Casimir inequalities for a spin-1 Heisenberg branched chain with five sites and one pendant spin per cell

Each cell n ∈ ℤ has spins aₙ, bₙ, cₙ, dₙ and fₙ of length 1 (ħ = 1), and

H = Σₙ [aₙ·bₙ + aₙ·cₙ + fₙ·aₙ₊₁ + cₙ·dₙ + dₙ·fₙ].

Bound the ground-state energy per cell, e, in exact rationals by adding angular momenta.

Bounds and percentage ranges are rounded outwards (lower ends down, upper ends up), but a fraction's decimal after ≈ is rounded to the nearest. The gap and percentages come from the printed bounds.

Averaged over n, let x = ⟨aₙ·bₙ⟩, y = ⟨aₙ·cₙ + fₙ·aₙ₊₁⟩/2 and z = ⟨cₙ·dₙ + dₙ·fₙ⟩/2, so that e = x + 2y + 2z. A block here is two groups of spins, with one coupling inside each and one between them. The pairs in a group of total length A add up to [A(A + 1) − Σs(s + 1)]/2, and groups of lengths A ≥ B have a scalar product in [−B(A + 1), AB]. A block's lowest level, averaged over its images under the lattice's symmetries, is a linear inequality on the means, and a linear program combines these.

Single bonds give x ≥ −2, y ≥ −2 and z ≥ −2, so e ≥ −2 − 4 − 4 = −10.

Blocks of three spins:
- a₁·(b₁ + c₁) ≥ −1×(2 + 1), so x + y ≥ −3 (the last optimum had −4).
- f₁·(d₁ + a₂) ≥ −1×(2 + 1), so y + z ≥ −3 (was −4).
- d₁·(c₁ + f₁) ≥ −1×(2 + 1), so z ≥ −3/2 (was −2).
Then e = (x + y) + (y + z) + z ≥ −3 − 3 − 3/2 = −15/2 = −7.5. An optimal point is x = −3/2, y = −3/2, z = −3/2.

Blocks of four spins:
- a₂·(f₁ + b₂ + c₂) ≥ −1×(3 + 1), so x + 2y ≥ −4 (was −9/2).
Then e = (x + 2y) + 2z ≥ −4 − 3 = −7. An optimal point is x = −2, y = −1, z = −3/2. Such blocks of five or six gain nothing in x, y and z alone.

All two-group blocks of up to six among seven consecutive spins (ordered a₁, b₁, c₁, d₁, f₁, a₂, …), with 19 unknowns, stay at −7.

From above, take products of blocks in which two groups at full length are coupled to their least total spin. The projection theorem gives the moments, and a bond between blocks has their product. Periods of 1 and 2 cells were searched.
- Single spins, repeated every cell: point a₁, d₁ up and b₁, c₁, f₁ down. Then x = −1, y = −1 and z = −1, so e ≤ −5.
- Pairs: nothing lower was found.
- Up to five spins, repeated every cell: couple f₁ + b₂ + c₂ (spin 3) with a₂ to total spin 2, pointing up, so that, for example, ⟨f₁·a₂⟩ = −4/3, ⟨fᶻ₁⟩ = 8/9 and ⟨aᶻ₂⟩ = −2/3; point d₁ down. Then x = −4/3, y = −4/3 and z = −8/9, so e ≤ −52/9 ≈ −5.7778.

Numerically, locally translation-invariant density matrices on 7 spins certify e ≥ −6.749 (0.4 s for the best cluster tried), and a matrix-product state of bond dimension 32 certifies e ≤ −6.659 (1 s). The gap between the rational bounds −7 and −52/9 is 1.22, about 18% of |e| ≈ 6.659. By the numerical bounds, the rational lower bound's own error is 20 to 28% of that gap.

The matrix-product state has x = −1.4288, y = −1.1939 and z = −1.4216 (uncertified). Its excess over −7, which includes its own error, is the sum of each inequality's slack times its multiplier:

inequality | slack | multiplier | product
x + 2y ≥ −4 | 0.1834 | 1 | 0.1834
z ≥ −3/2 | 0.0784 | 2 | 0.1568

These products, from the rounded means, add up to 0.3402.